Delsarte–Yudin bounds for 121 particles on the sphere S² with the Gaussian core exp(−15r²)

N = 121 classical particles lie on the unit sphere in ℝ³, and r is the chord between two. The energy E sums exp(−15r²) over all 7260 pairs, and E₀ is its minimum.

Bounds are rounded outwards (lower ones down, upper ones up). Gaps come from the printed bounds, and shares of the gap are rounded so that they add up.

With t = x·y = 1 − r²/2, a pair has f(t) = exp(30t − 30). The zonal polynomials of S² are P₁ = t, P₂ = (3t² − 1)/2, P₃ = (5t³ − 3t)/2, P₄ = (35t⁴ − 30t² + 3)/8, P₅ = (63t⁵ − 70t³ + 15t)/8, P₆ = (231t⁶ − 315t⁴ + 105t² − 5)/16, … By the addition theorem, each structure factor S_k = 1 + (2/121) Σ_pairs P_k(t) is a sum of squares. For h = Σ c_k P_k,
E = 7320.5 c₀ − 60.5 h(1) + Σ_pairs (f − h) + 60.5 Σ_(k≥1) c_k S_k,
so E₀ ≥ 7320.5 c₀ − 60.5 h(1) if h ≤ f and c₁, c₂, … ≥ 0.

Where should h touch f? The uniform moments are ⟨t^j⟩ = 0, 1/3, 0, 1/5, 0, 1/7, 0, 1/9, 0, … If S₁ to S_m vanished, a particle's 120 partners would have Σ t^j = 121⟨t^j⟩ − 1 = −1, 118/3, −1, 116/5, −1, 114/7, −1, 112/9, −1, … up to j = m. Rule m, the Gauss or Radau quadrature for these sums, puts w partners at each root t of a polynomial. As f's derivatives are nonnegative, its Hermite interpolant there is an h ≤ f. Each has c_k ≥ 0, and proves E₀ ≥ 60.5 Σ w f. The last column is the rule's own 1 + Σ w P_(m+1)(t), which no real configuration can make negative. The table skips some m, and its entries are calculated from the unrounded t and w.
m | polynomial | t (w) | f(t) | lower bound | S_(m+1)
1 | 120t + 1 | −0.008 (120) | 7.288×10⁻¹⁴ | 5×10⁻¹⁰ | −59
2 | (t + 1)(357t − 115) | −1 (29.99), 0.322 (90.01) | 8.8×10⁻²⁷, 1.473×10⁻⁹ | 8×10⁻⁶ | −65
3 | 351t² + 6t − 115 | −0.581 (59.98), 0.564 (60.02) | 2.5×10⁻²¹, 2.081×10⁻⁶ | 0.007 | −45
4 | (t + 1)(575t² − 218t − 115) | −1 (13.33), −0.296 (61.47), 0.675 (45.21) | 8.8×10⁻²⁷, 1.3×10⁻¹⁷, 5.882×10⁻⁵ | 0.1 | −48
5 | 560t³ + 15t² − 330t − 3 | −0.777 (33.3), −0.009 (53.29), 0.759 (33.4) | 7.1×10⁻²⁴, 7.124×10⁻¹⁴, 0.0007236 | 1.4 | −37
7 | 3675t⁴ + 140t³ − 3090t² − 60t + 303 | −0.863 (20.84), −0.346 (39.07), 0.327 (39.08), 0.844 (21.01) | 5.4×10⁻²⁵, 2.9×10⁻¹⁸, 1.701×10⁻⁹, 0.009265 | 11.7 | −32
13 | degree 7 | −0.950 (7.71), −0.745 (16.66), −0.415 (22.75), −0.015 (24.91), 0.385 (22.79), 0.717 (16.8), 0.926 (8.37) | 3.9×10⁻²⁶, 1.8×10⁻²³, 3.7×10⁻¹⁹, 5.951×10⁻¹⁴, 9.696×10⁻⁹, 0.0002040, 0.1099 | 55.87 | −22
18 | degree 10 | −1 (1.16), −0.931 (6.95), …, 0.591 (14.51), 0.800 (10.67), 0.940 (6.1) | 8.8×10⁻²⁷, 7.0×10⁻²⁶, …, 4.666×10⁻⁶, 0.002499, 0.1634 | 61.968 | −8.9
19 | degree 10 | −0.976 (3.69), −0.877 (8.29), …, 0.602 (13.85), 0.803 (10.36), 0.940 (6.04) | 1.8×10⁻²⁶, 3.6×10⁻²⁵, …, 6.516×10⁻⁶, 0.002747, 0.1650 | 62.033 | 0
The rule for m = 20 is the same. Rule 19 has S₂₁ = 24, S₂₂ = 2.1, S₂₃ = −10, S₂₄ = 1.2, S₂₅ = −1.9.

Rule 19 violates S₂₃ ≥ 0. Linear programs go further, with h ≤ f proved in interval arithmetic.
degree | k > 19 held at S_k ≈ 0 | nearest shells t (w) with w ≥ 0.01, uncertified | lower bound | next S_k ≤ −0.002 (k ≤ 48) | seconds
23 | 23 | 0.604 (13.66), 0.804 (10.31), 0.94 (6.03) | 62.040 | S₂₄ = −7.1 | 0.07
24 | 22, 23, 24 | 0.606 (13.55), 0.804 (10.28), 0.94 (6.03) | 62.043 | S₂₅ = −11 | 0.08
25 | 22, 23, 24, 25 | 0.612 (12.89), 0.805 (10.16), 0.94 (6.01) | 62.053 | S₂₆ = −7.5 | 0.1
26 | 22, 23, 24, 25, 26 | 0.618 (12.05), 0.806 (10.06), 0.94 (6) | 62.060 | S₂₇ = −13 | 0.08
48 | 22, 23, 24, 25, 26, 27, 28, 29, 30, 31, 32, 33, 34, 37, 38, 39, 40, 43, 44, 45, 46, 47, 48 | 0.77 (5.63), 0.826 (5.54), 0.941 (5.87) | 62.105 | – | 0.2

The best of 1000 numerical descents has, numerically, the point group C3, 41 kinds of site and the Delaunay coordinations 5 (×12), 6 (×109), with t from −1 to 0.950. Its verified energy gives 62.105 ≤ E₀ ≤ 62.256. Random positions average 121.00, so the correlation energy (the amount that the upper bound saves) is 58.74. Relative to the correlation energy, the gap is 106% at degree 1, 106% at 2, 106% at 3, 106% at 4, 104% at 5, 86% at 7, 11% at 13, 0.49% at 18, 0.38% at 19, 0.37% at 23, 0.36% at 24, 0.35% at 25, 0.33% at 26 and 0.26% at 48.

Of the remaining gap of 0.151, Σ (f − h) supplies 22.4% (all shares are uncertified, and from unrounded values). Here the trial's pairs are assigned to the relaxed optimum's nearest shell in t, for the first 7 of 22:
r | partners, relaxed | partners, trial | share of gap
0.344 | 5.87 | 5.9 | 20.3%
0.589 | 5.54 | 5.8 | 1.6%
0.678 | 5.63 | 5.5 | 0.3%
0.883 | 10.2 | 10.56 | 0.2%
0.992 | 5.24 | 5.45 | under 0.1%
1.140 | 8.61 | 5.7 | under 0.1%
1.187 | 5.44 | 8.28 | under 0.1%
The S_k supply 77.6%, with 29.0% from those that the next table leaves out. Forbidding P_k at degree 48 adds the last column to the relative gap. A 0 means zero within the solvers' tolerance.
k | c_k | relaxed S_k | trial S_k | share of gap | loss
1 | 0.0470 | 0 | 1.6×10⁻⁶ | under 0.1% | 106%
2 | 0.0731 | 0 | 3.1×10⁻⁶ | under 0.1% | 106%
10 | 0.0505 | 0 | 0.0052 | 10.6% | 44%
16 | 0.00359 | 0 | 0.11 | 16.2% | 2.5%
17 | 0.00172 | 0 | 0.077 | 5.3% | 1.2%
18 | 0.000676 | 0 | 0.16 | 4.4% | 0.36%
19 | 0.000174 | 0 | 0.78 | 5.5% | 0.058%
20 | 0 | 9.4 | 12 | 0% | 0
21 | 0 | 7.9 | 1.1 | 0% | 0
22 | 7.31×10⁻⁵ | 0 | 2.2 | 6.6% | 0.022%

No slack term can exceed the gap, so a ground state has S₁ ≤ 0.151/(60.5c₁) ≤ 0.054, or |Σx| ≤ 2.6.